A one-dimensional cluster A₂B with contact forces

The real line holds two bosons A of mass 1 and one particle B of mass 2. H = Σpᵢ²/2mᵢ + Σgᵢⱼδ(xᵢ − xⱼ) over three pairs (ħ = 1), where g(AA) = −4 and g(AB) = −1. Is A₂B stable, and where is the bottom E of its spectrum?

Decimal bounds, including those on the margin of stability, are rounded outwards (lower ones down, upper ones up). Percentages come from the printed bounds.

A pair of reduced mass μ has the cusp exp(−κ|x|), with κ = −μg: κ(AA) = 4 × 1/2 = 2 and κ(AB) = 1 × 2/3 = 2/3. So A₂ is bound at −½ × 2 × 4 = −4 and AB is bound at −½ × 2/3 × 1 = −1/3.

Hall–Post: the internal kinetic energy is the sum of the pairs' relative ones with weights (mᵢ + mⱼ)/4, and each weight divides that pair's energy. That gives E ≥ −4/(1/2) − 2 × (1/3)/(3/4) = −80/9 ≥ −8.8889.

Barta: E is at least the least Hψ/ψ of any positive ψ. The product ψ of the three cusps cancels every δ, and decays in each gap at the rate a = Σκ of the pairs spanning it. With vᵢ = −∂ᵢ ln ψ/mᵢ, the two orderings up to reflection have
ordering | a | v | Hψ/ψ = −Σ½mv² | probability
AAB | 8/3, 4/3 | −8/3, 4/3, 2/3 | −32/9 − 8/9 − 4/9 = −44/9 | 4/5
ABA | 8/3, 8/3 | −8/3, 0, 8/3 | −32/9 − 32/9 = −64/9 | 1/5
The least value, in ABA, proves E ≥ −64/9 ≥ −7.1112. The probabilities go as 1/Πa, halved for ABA with no separate mirror image, and averaging gives E ≤ −16/3 ≤ −5.3333.

The v need not be a gradient. Squaring ∂ᵢ + mᵢvᵢ proves E ≥ −max Σ½mv² whenever the separation speeds of two neighbours, before and after their exchange, add up to at least −2g: 8 for AA and 2 for AB. The optimum rounds to this, with v reversed and negated in mirror images.
ordering | v | Σ½mv²
AAB | −2.84, 1.16, 0.84 | 5.4112
ABA | −2.32, 0, 2.32 | 5.3824
In AAB, for instance, AA has 2 × 4 = 8 and AB has −0.32 + 2.32 = 2 with ABA. Hence E ≥ −5.4112.

For an upper bound, let the rate in a gap depend freely on the two groups that it separates: a = 2.7 for A–AB and 1.6 for B–A₂.
ordering | probability | v | Σ½mv² | contacts Σga
AAB | 0.7714 | −2.7, 1.1, 0.8 | 4.890 | −10.8 − 1.6 = −12.4
ABA | 0.2286 | −2.7, 0, 2.7 | 7.290 | −2.7 − 2.7 = −5.4
The unrounded entries give E ≤ −5.3614, and sums of 3, 8 and 24 such functions, with identical particles told apart and then symmetrized, give −5.3697, −5.3805 and −5.3815 (0.64 s).

Against E ≤ −5.3815, relative gaps are 65% for Hall–Post, 32% for Barta and 0.41% for the unrounded v, whose bound is −5.4036 (6 ms). Uncertified, the optimum's multipliers (and the trial state) give probability 0.735 (0.757) to AAB and 0.265 (0.243) to ABA, while ⟨δ⟩ is 2.09 (2.08) for AA and 1.23 (1.22) for AB.

Thresholds are −4 for B + A₂ and −1/3 for A + AB. So A₂B is stable, by at least 1.3815 and at most 1.4036, against B + A₂.